The 2pπ level of NaHe¹²⁺ at R = 2 bohr

An electron in ℝ³ has H = −½Δ − 11/r_A − 2/r_B in atomic units, with A and B fixed 2 apart. In ξ = (r_A+r_B)/2 and η = (r_B−r_A)/2, 2pπ has axial angular momentum m = 1, no node in ξ and no node in η. We enclose the 2pπ eigenvalue E.

Bounds are rounded outwards (lower ones down, upper ones up). Gaps and percentages come from the printed numbers, unless stated otherwise.

At R = 0 the level is the 2p state of charge 13, at −169/8. At large R, 2pπ becomes A's n = 2 parabolic state with n₁ = 0, n₂ = 0, at −121/8. The multipole series −121/8 − 2/R + 12/(121R³) estimates −16.1126, without proof.

With E = −(1/2)p², 2r_Ar_B(H−E) splits into
X = −∂(ξ²−1)∂ + 1/(ξ²−1) + p²(ξ²−1) − 26ξ on ξ > 1 and Y = −∂(1−η²)∂ + 1/(1−η²) + p²(1−η²) − 18η on |η| < 1.
Let α be X's lowest eigenvalue, and β Y's lowest. Both grow with p, and they cancel at the p of 2pπ. So any p and λ with α ≥ λ ≥ −β prove E ≥ −(1/2)p², and the reverse inequalities prove the reverse.

For a lower bound take p = 5.7 and λ = −5.9, and put ν = 26/2p = 130/57 and x = 11.4(ξ−1). Expand in Laguerre functions, f = √x e^(−x/2) Σ cₖLₖ⁽¹⁾(x), whose squared norms go as the binomials C(k+1,1). X is the diagonal 22.8(k+1) − ν(ν−1) − 26, plus D†D with D = x d/dx + x/2 − 73/57, minus 5.7/(x+22.8). D†D is a sum of squares that link neighbouring k. The last term is −1/4 plus more squares, since f²x/(x+22.8) is the minimum of (f−d)² + xd²/22.8 over a second series d with coefficients dₖ. Dropping the squares that reach k ≥ 2 can only lower X + 5.9. It leaves a diagonal tail ≥ 45.1 and this form, exact in the proof and rounded here:
−0.4709c₀² + 44.66c₁² + (0.7807c₀ + 2c₁)² + 0.25(c₀ − d₀)² + 0.5(c₁ − d₁)² + 0.02193(d₀ − d₁)².
Gaussian elimination, here and below on the exact form, gives the pivots 0.272 (d₀), 0.159 (c₀), 0.518 (d₁), 33.6 (c₁). Each negative one counts an eigenvalue under λ, and with no negative pivot, α ≥ −5.9.

On series Σ (2l+1)uₗPₗ⁽¹⁾(η) of associated Legendre functions, Y − 5.9 has the form Σ C(l+1,2)[(2l+1)(l²+l−23.9)uₗ² + 18(l+2)(uₗ−uₗ₊₁)² + 32.49(l+2)(l+3)(uₗ−uₗ₊₂)²/(2l+3)]. Dropping the squares that reach l ≥ 9 leaves a tail ≥ 66.1 and this symmetric 8×8 band matrix:
l | diagonal | to l+1 | to l+2 | pivot
1 | 66.28 | −54 | −77.98 | 66.3
2 | 280.0 | −216 | −278.5 | 236
3 | 984.0 | −540 | −649.8 | 561
4 | 2788 | −1080 | −1241 | 1111
5 | 6726 | −1890 | −2099 | 2051
6 | 14371 | −3024 | −3275 | 4299
7 | 23141 | −4536 | – | 8444
8 | 37248 | – | – | 22596
With no negative pivot, β ≥ 5.9 and E ≥ −(1/2)(5.7)² ≥ −16.25.

For an upper bound keep every square, but set the coefficients with k ≥ 2 or l ≥ 9 to zero, which can only raise α and β. At p = 5.65, λ = −6 and ν = 260/113, X + 6 gives
−0.6432c₀² + 43.91c₁² + (0.8009c₀ + 2c₁)² + 2(−0.1991c₁)² + 0.25(c₀ − d₀)² + 0.5(c₁ − d₁)² + 0.02212(d₀ − d₁)² + 0.06637d₁²,
which is about −0.50 at (d₀, c₀, d₁, c₁) = (15, 17, 0, −1), so α < −6. Y − 6 gives Σ C(l+1,2)[(2l+1)(l²+l−24)uₗ² + 18(l+2)(uₗ−uₗ₊₁)² + 31.9225(l+2)(l+3)(uₗ−uₗ₊₂)²/(2l+3)], which is about −735 at (u₁, u₂, u₃, u₄, u₅, u₆, u₇, u₈) = (35, 24, 14, 7, 3, 1, 0, 0). So β < 6 and E < −15.96.

Keeping N Laguerre and L Legendre terms, and tuning p, gives these bounds on E. The spreads are the distances between the two bounds on α, and on β, at the true p.
N | L | α spread | β spread | lower | upper | gap/(−E) | time
0 | 0 | – | – | −56.6 | none | – | 6 ms
2 | 2 | 0.0001 | 31 | −48.6 | −10.9 | 234% | 7 ms
2 | 4 | 0.0001 | 11 | −28.9 | −14.9 | 87% | 6 ms
2 | 6 | 0.0001 | 1 | −17.1 | −16.0 | 6.8% | 9 ms
2 | 8 | 0.0001 | 0.03 | −16.135 | −16.112 | 0.14% | 7 ms
2 | 10 | 0.0001 | 0.0003 | −16.11414 | −16.11383 | 0.0019% | 7 ms
3 | 12 | 3×10⁻⁷ | 2×10⁻⁶ | −16.1138595 | −16.1138580 | 9.3×10⁻⁶% | 8 ms
The first row, with no squares, solves 4p + 13/p − 169/p² = 42.25. With long cuts but one whole group of squares omitted, the bound is −35.3 without p²(1−η²) (119% too low), −18.5 without 18(1−η) (15% too low), −16.49 without D†D (2.3% too low) and −16.128 without the differences of the dₖ (0.088% too low). The estimate −16.1126 was 0.0078% too high.

Uncertified, the eigenfunctions of X and Y for 2pπ have ⟨ξ⟩ = 1.188, ⟨ξ²⟩ = 1.429, ⟨η⟩ = 0.826 and ⟨η²⟩ = 0.697. So ⟨1/r_A⟩ = (1.188 + 0.826)/(1.429 − 0.697) = 2.75, ⟨1/r_B⟩ = (1.188 − 0.826)/(1.429 − 0.697) = 0.495. Their unrounded values give ⟨−½Δ⟩ = 15.1 and, by the virial theorem, dE/dR = 0.48.

Changing the number of ξ nodes from 0, cuts that reach a gap of 0.01% before rounding give:
level | ξ, η nodes | p | N | L | E
2pπ | 0, 0 | 5.7 | 2 | 10 | [−16.115, −16.113]
3pπ | 1, 0 | 3.9 | 3 | 8 | [−7.5260, −7.5254]
4pπ | 2, 0 | 3.0 | 4 | 8 | [−4.4044, −4.4042]
5pπ | 3, 0 | 2.4 | 5 | 7 | [−2.9030, −2.9028]
6pπ | 4, 0 | 2.0 | 8 | 7 | [−2.0606, −2.0605]
Written as −169/(2(n−δ)²), their midpoints have the quantum defects δ ≈ −0.290, −0.351, −0.380, −0.395 and −0.404.